The Hartree–Fock weight in sulfine, from energy moments

Sulfine, H₂CSO, has a symmetric H₂C–S unit in the yz plane, with z pointing from C to S, and O turned about z by τ from the +y side. It has C–H = 1.09 Å, C–S = 1.62 Å, S–O = 1.50 Å, ∠HCS = 119°, ∠CSO = 114° and τ = 0°. Ĥ is the Coulomb Hamiltonian of 14 electrons (18 more are frozen) in 10 orbitals: 9a′² 10a′² 11a′² 2a″² 12a′² 13a′² 3a″² of Hartree–Fock (RHF) in cc-pVDZ, and the lowest 3 of the 5 virtual combinations closest to the STO-3G space. Its rounded integrals define a finite-basis problem, not the continuum one. Energies are in mEh, with totals counted from E(RHF) = −511.333 Eh. The Fock levels are 9a′ −813, 10a′ −663 (47% on C), 11a′ −623 (38% on O), 2a″ −560 (47% on S), 12a′ −534 (51% on O), 13a′ −422 (62% on O), 3a″ −370 (45% on C), 4a″ 132 (47% on C), 14a′ 439 (42% on S) and 15a′ 495 (41% on S). Percentages are uncertified weights of orbitals on sets of like atoms and, below, of vectors in excitations i → a of the RHF determinant (only the largest are listed).

ψ is the lowest of 2528 ¹A′ states (in Cs), with energy E₀. Bound w = |⟨Φ|ψ⟩|², for the RHF determinant Φ, from its Lanczos coefficients a_k (diagonal) and b_k, which encode its energy moments, and a sharp floor under the second level. Bounds are rounded outwards. Widths are taken from the printed bounds; other table entries, intermediate steps and diagnostics use unrounded values.

As exceptions, (V/D)², the share of the variance and the share of the slack come from the printed numbers.

The second ¹A′ level (66% 3a″ → 4a″), rounded down, is β = 216. A verified Cholesky factorization of Ĥ − β plus a rank-one term proves that only ψ lies below it (this step needs the whole matrix, and is not timed below). So w is Φ's whole weight below 216. These are the heaviest excitations in ψ, each with the norm V and mean energy D of its part of ĤΦ, and the first-order weight (V/D)² (all uncertified):
excitation | coupling V | energy D | (V/D)² | weight in ψ
3a″² → 4a″² | 112 | 539 | 0.043 | 0.033
13a′ 3a″ → 4a″ 15a′ | 93 | 1078 | 0.0074 | 0.0051
2a″ 12a′ → 4a″ 14a′ | 76 | 1179 | 0.0042 | 0.0037
2a″² → 4a″² | 74 | 960 | 0.0059 | 0.0028
12a′ 3a″ → 4a″ 14a′ | 63 | 1045 | 0.0036 | 0.0025

Their V² make up 43% of the variance, b₁² = 291.70². With a₁ = 0, Cantelli's inequality gives w ≥ 216²/(216² + 291.70²) ≈ 0.354. Next, a₂ = 1450.74, so the Ritz values are 725.37 ∓ √(725.37² + 291.70²) = −56.46 and 1507.20. As E₀ is below the first, averaging (Ĥ − 1507.20)² in Φ gives w ≤ (291.70² + 1507.20²)/1563.66² ≈ 0.964 (Gauss). For the other side, the pivots of the Lanczos matrix minus β start from d₁ = −216, with d₂ = 1450.74 − 216 + 291.70²/216 = 1628.7. Closing the chain with a* = β + b₂²/d₂ = 216 + 758.90²/1628.7 = 569.6 makes β an eigenvalue, with the levels −116.8, 216 and 1921.2 (Gauss–Radau) and the lowest eigenvector (1, −0.4004, 0.4427). No spectrum with these moments has less weight below β (Chebyshev–Markov–Stieltjes), so w ≥ 1/(1 + 0.4004² + 0.4427²) ≈ 0.737.

Repeating this for 10 steps (74 ms to find a_k and b_k), the lowest levels also enclose E₀ (Lehmann, Ritz). The last column uses the uncertified w = 0.92486:
k | a_k | b_k | d_k | a* | E₀ ≥ | E₀ ≤ | w ≥ | w ≤ | width/(1 − w)
1 | 0 | 292 | −216 | −178 | −394.0 | 0 | 0.354 | 1 | 8.6
2 | 1451 | 759 | 1629 | 570 | −116.9 | −56.4 | 0.737 | 0.964 | 3.0
3 | 2693 | 1581 | 2123 | 1393 | −84.7 | −65.1 | 0.852 | 0.950 | 1.3
4 | 3846 | 2160 | 2453 | 2118 | −76.7 | −68.2 | 0.891 | 0.941 | 0.67
5 | 4745 | 2395 | 2627 | 2400 | −73.9 | −69.7 | 0.907 | 0.936 | 0.39
6 | 5008 | 2208 | 2608 | 2085 | −72.5 | −70.6 | 0.916 | 0.932 | 0.21
7 | 4037 | 1732 | 1953 | 1751 | −71.89 | −71.09 | 0.9211 | 0.9284 | 0.097
8 | 3818 | 1942 | 2066 | 2041 | −71.66 | −71.28 | 0.9231 | 0.9269 | 0.051
9 | 3799 | 1628 | 1759 | 1724 | −71.56 | −71.39 | 0.9241 | 0.9260 | 0.025
10 | 3311 | 1615 | 1587 | 1858 | −71.516 | −71.447 | 0.92457 | 0.92546 | 0.012

At k = 3, 74% of the slack is in the lower bound, whose spectrum puts 0.12 at 216. The true second level has 0.0075, and the heaviest excited levels have 0.0075 at 217 (66% 3a″ → 4a″), 0.0060 at 324 (48% 2a″ → 4a″) and 0.0085 at 443 (47% 3a″² → 4a″²), uncertified. Lowering β to 72 or −14 would leave w ≥ 0.667 or 0.229. Knowing E₀ = −71.49 would give Eckart's w ≥ 216/287.49 ≈ 0.751, and Gordon's w ≤ 1/(1 + (71.49/291.70)²) ≈ 0.944, and then [0.896, 0.934] at k = 2, [0.915, 0.929] at k = 3 and [0.9204, 0.9270] at k = 4.

Varying S–O, with new orbitals each time:
S–O | b₁ | a₂ | b₂ | β | w ≥ (Cantelli) | w at k = 2 | w later | heaviest excitation
1.30 Å | 265 | 1546 | 777 | 288 | 0.541 | [0.835, 0.973] | [0.9429, 0.9472] at k = 7 | 3.0% 3a″² → 4a″²
1.50 Å | 292 | 1451 | 759 | 216 | 0.354 | [0.737, 0.964] | [0.9231, 0.9269] at k = 8 | 3.3% 3a″² → 4a″²
1.80 Å | 294 | 1188 | 606 | 91 | 0.087 | [0.513, 0.949] | [0.8682, 0.8722] at k = 10 | 2.2% 3a″ → 4a″
2.00 Å | 268 | 1140 | 582 | 44 | 0.026 | [0.355, 0.953] | [0.8418, 0.8446] at k = 12 | 2.7% 3a″ → 4a″
2.40 Å | 229 | 1172 | 600 | −27 | none | [0.010, 0.966] | [0.8457, 0.8498] at k = 19 | 3.3% 12a′² → 14a′²

So w is lower at 2.00 Å than at any other value shown.